Order of two Bloch levels at M in a hexagonal lattice with space group P3̄m1

A particle in the infinite continuum has H = −∇² + V, with

V = 0.4 C₁ + 0.4 C₂
C₁ = cos(x − z) + cos(y + z) + cos(x − y + z)
C₂ = cos 2z

The coordinates are the phases bᵢ·r of the cell's reciprocal basis, so ∇² = ∂x² + ∂x∂y + ∂y² + 0.5∂z², with energies in units of ħ²b₁²/2m. Reciprocal vectors G = (h, j, l) have integer entries, and |G|² = h² + hj + j² + 0.5l².

At Bloch vector k = (1/2, 0, 0), sector A is even under (x, y, z) → (x, x − y, z), and odd under (−x, −x + y, −z). Sector B is even under (−x, −x + y, −z) and (x, x − y, z). Bound their lowest levels, E_A and E_B, and Δ = E_B − E_A.

Bounds are rounded outwards (lower ones down, upper ones up). Percentages, and bounds on Δ for this V, come from the printed numbers.

Term by term V ≥ −(0.4×3 + 0.4×1) = −1.6, and subdividing the cell proves V ≥ v = −1.51.

Sector A has symmetrized waves of kinetic energy 0.25, 0.75, 0.75, …, of which twelve are needed.

function | kinetic energy t | mean square
f₁ = sin(x/2) | 0.25 | 1/2
f₂ = sin(x/2 + z) | 0.75 | 1/2
f₃ = sin(x/2 − z) | 0.75 | 1/2
f₄ = cos(x/2 − y) sin z | 1.25 | 1/4
f₅ = sin(3x/2 − y) + sin(x/2 + y) | 1.75 | 1
f₆ = sin(3x/2 − y + z) + sin(x/2 + y + z) | 2.25 | 1
f₇ = sin(x/2 + 2z) | 2.25 | 1/2
f₈ = sin(x/2 − 2z) | 2.25 | 1/2
f₉ = sin(3x/2 − z) | 2.75 | 1/2
f₁₀ = cos(x/2 − y) sin 2z | 2.75 | 1/4
f₁₁ = sin(3x/2 − 2z) | 4.25 | 1/2
f₁₂ = sin(x/2 − 3z) | 4.75 | 1/2

C₁f₁ = −(1/2) f₃ − f₄ + (1/2) f₆ + (1/2) f₉
C₂f₁ = (1/2) f₇ + (1/2) f₈
Vf₁ = −0.2 f₃ − 0.4 f₄ + 0.2 f₆ + 0.2 f₇ + 0.2 f₈ + 0.2 f₉
C₁f₃ = −(1/2) f₁ + (1/2) f₅ − f₁₀ + (1/2) f₁₁
C₂f₃ = (1/2) f₂ + (1/2) f₁₂
Vf₃ = −0.2 f₁ + 0.2 f₂ + 0.2 f₅ − 0.4 f₁₀ + 0.2 f₁₁ + 0.2 f₁₂

So f₁ has energy θ = 0.25, and squared couplings (after normalization) w₃ = 0.2² = 0.04, w₄ = 0.4²/2 = 0.08, w₆ = 0.2²×2 = 0.08, w₇ = 0.2² = 0.04, w₈ = 0.2² = 0.04 and w₉ = 0.2² = 0.04. Orthogonal to f₁ and f₃, H ≥ t + v ≥ 0.75 − 1.51 = −0.76. So E = −0.79 is a lower bound if the Schur complement of H − E on f₁ and f₃ is nonnegative. Each other function lowers that by at most the product of its couplings over t + v − E, which leaves 1/2 × [[a, b], [b, c]], with
a = 1.04 − 0.08/0.53 − 0.16/1.53 − 0.04/2.03 ≥ 0.764
c = 1.54 − 0.04/0.03 − 0.08/1.03 − 0.08/2.03 − 0.04/3.53 − 0.04/4.03 ≥ 0.068
b = −0.2
As a > 0 and ac ≥ b², E_A ≥ −0.79. From above, f₁ + u f₃ has energy (0.25 − 0.4 u + 0.75 u²)/(1 + u²), and u = 0.35 gives E_A ≤ 0.18.

Sector B starts at t = 0.25, 0.75, 0.75, …, of which twelve are needed.

function | t | mean square
g₁ = cos(x/2) | 0.25 | 1/2
g₂ = cos(x/2 + z) | 0.75 | 1/2
g₃ = cos(x/2 − z) | 0.75 | 1/2
g₄ = cos(x/2 − y) cos z | 1.25 | 1/4
g₅ = cos(3x/2 − y) + cos(x/2 + y) | 1.75 | 1
g₆ = cos(3x/2 − y + z) + cos(x/2 + y + z) | 2.25 | 1
g₇ = cos(x/2 + 2z) | 2.25 | 1/2
g₈ = cos(x/2 − 2z) | 2.25 | 1/2
g₉ = cos(3x/2 − z) | 2.75 | 1/2
g₁₀ = cos(x/2 − y) cos 2z | 2.75 | 1/4
g₁₁ = cos(3x/2 − 2z) | 4.25 | 1/2
g₁₂ = cos(x/2 − 3z) | 4.75 | 1/2

C₁g₁ = (1/2) g₃ + g₄ + (1/2) g₆ + (1/2) g₉
C₂g₁ = (1/2) g₇ + (1/2) g₈
Vg₁ = 0.2 g₃ + 0.4 g₄ + 0.2 g₆ + 0.2 g₇ + 0.2 g₈ + 0.2 g₉
C₁g₃ = (1/2) g₁ + (1/2) g₅ + g₁₀ + (1/2) g₁₁
C₂g₃ = (1/2) g₂ + (1/2) g₁₂
Vg₃ = 0.2 g₁ + 0.2 g₂ + 0.2 g₅ + 0.4 g₁₀ + 0.2 g₁₁ + 0.2 g₁₂

Here θ = 0.25, and w₃ = 0.2² = 0.04, w₄ = 0.4²/2 = 0.08, w₆ = 0.2²×2 = 0.08, w₇ = 0.2² = 0.04, w₈ = 0.2² = 0.04 and w₉ = 0.2² = 0.04. Keeping g₁ and g₃, with E = −0.79 below 0.75 − 1.51:
a = 1.04 − 0.08/0.53 − 0.16/1.53 − 0.04/2.03 ≥ 0.764
c = 1.54 − 0.04/0.03 − 0.08/1.03 − 0.08/2.03 − 0.04/3.53 − 0.04/4.03 ≥ 0.068
b = 0.2
As a > 0 and ac ≥ b², E_B ≥ −0.79. From above, g₁ + u g₃ has energy (0.25 + 0.4 u + 0.75 u²)/(1 + u²), and u = −0.35 gives E_B ≤ 0.18.

So far −0.97 ≤ Δ ≤ 0.97, which leaves the order open. Now let P project on a sector's n functions of least kinetic energy, listed above or not. Ritz's upper bound ignores the rest. Schur's lower bound keeps the couplings to them, but lowers V to −1.51 among them. Aronszajn's lowers W = V + 1.51 ≥ 0 to WP(PWP)⁻¹PW, and also bounds the second level, which Temple's inequality needs.

sector | n | Ritz (upper) | Schur | Aronszajn | Temple | (upper − best lower)/splitting | time
A | 1 | 0.25 | −0.82 | −0.78 | no bound | 3276% | 4 ms
A | 3 | 0.18 | −0.43 | −0.37 | no bound | 1749% | 6 ms
A | 10 | 0.008 | −0.044 | −0.039 | −0.185 | 149% | 5 ms
A | 23 | −0.0173 | −0.0220 | −0.0217 | −0.0541 | 14% | 8 ms
A | 52 | −0.020783 | −0.020863 | −0.020860 | −0.022011 | 0.24% | 11 ms
A | 117 | −0.02085043 | −0.02085063 | −0.02085063 | −0.02085629 | 0.00064% | 34 ms
B | 1 | 0.25 | −0.82 | −0.78 | no bound | 3276% | 5 ms
B | 4 | 0.17 | −0.43 | −0.37 | no bound | 1718% | 5 ms
B | 11 | 0.043 | −0.021 | −0.013 | −0.526 | 178% | 6 ms
B | 30 | 0.0116 | 0.0103 | 0.0103 | −0.0177 | 4.1% | 10 ms
B | 68 | 0.010604 | 0.010586 | 0.010586 | 0.009829 | 0.057% | 16 ms
B | 152 | 0.01058866 | 0.01058859 | 0.01058859 | 0.01058346 | 0.00022% | 44 ms

Hence 0.03143902 ≤ Δ ≤ 0.03143929, and A is lower. Among all the levels at this k (uncertified), E_A is band 1 and E_B is band 2.

First-order perturbation theory gives Δ = 0, missing the splitting. Second order gives 0.25 − 0.04/0.5 − 0.08/1 − 0.16/2 − 0.04/2.5 ≈ −0.006 for A, which is provably too high, by about 47% of |Δ|. For B it gives 0.25 − 0.04/0.5 − 0.08/1 − 0.16/2 − 0.04/2.5 ≈ −0.006, which is provably too low, by about 53% of |Δ|.

By Hellmann–Feynman, ⟨C⟩ is a level's slope in that term's amplitude. Every term has mean 0 in f₁ and g₁. The means in the converged states are uncertified.

term | mean in state A | in state B
C₁ | −1.04 | −0.98
C₂ | −0.28 | −0.25

Removing any one term leaves a proved |Δ| ≤ 0.000001.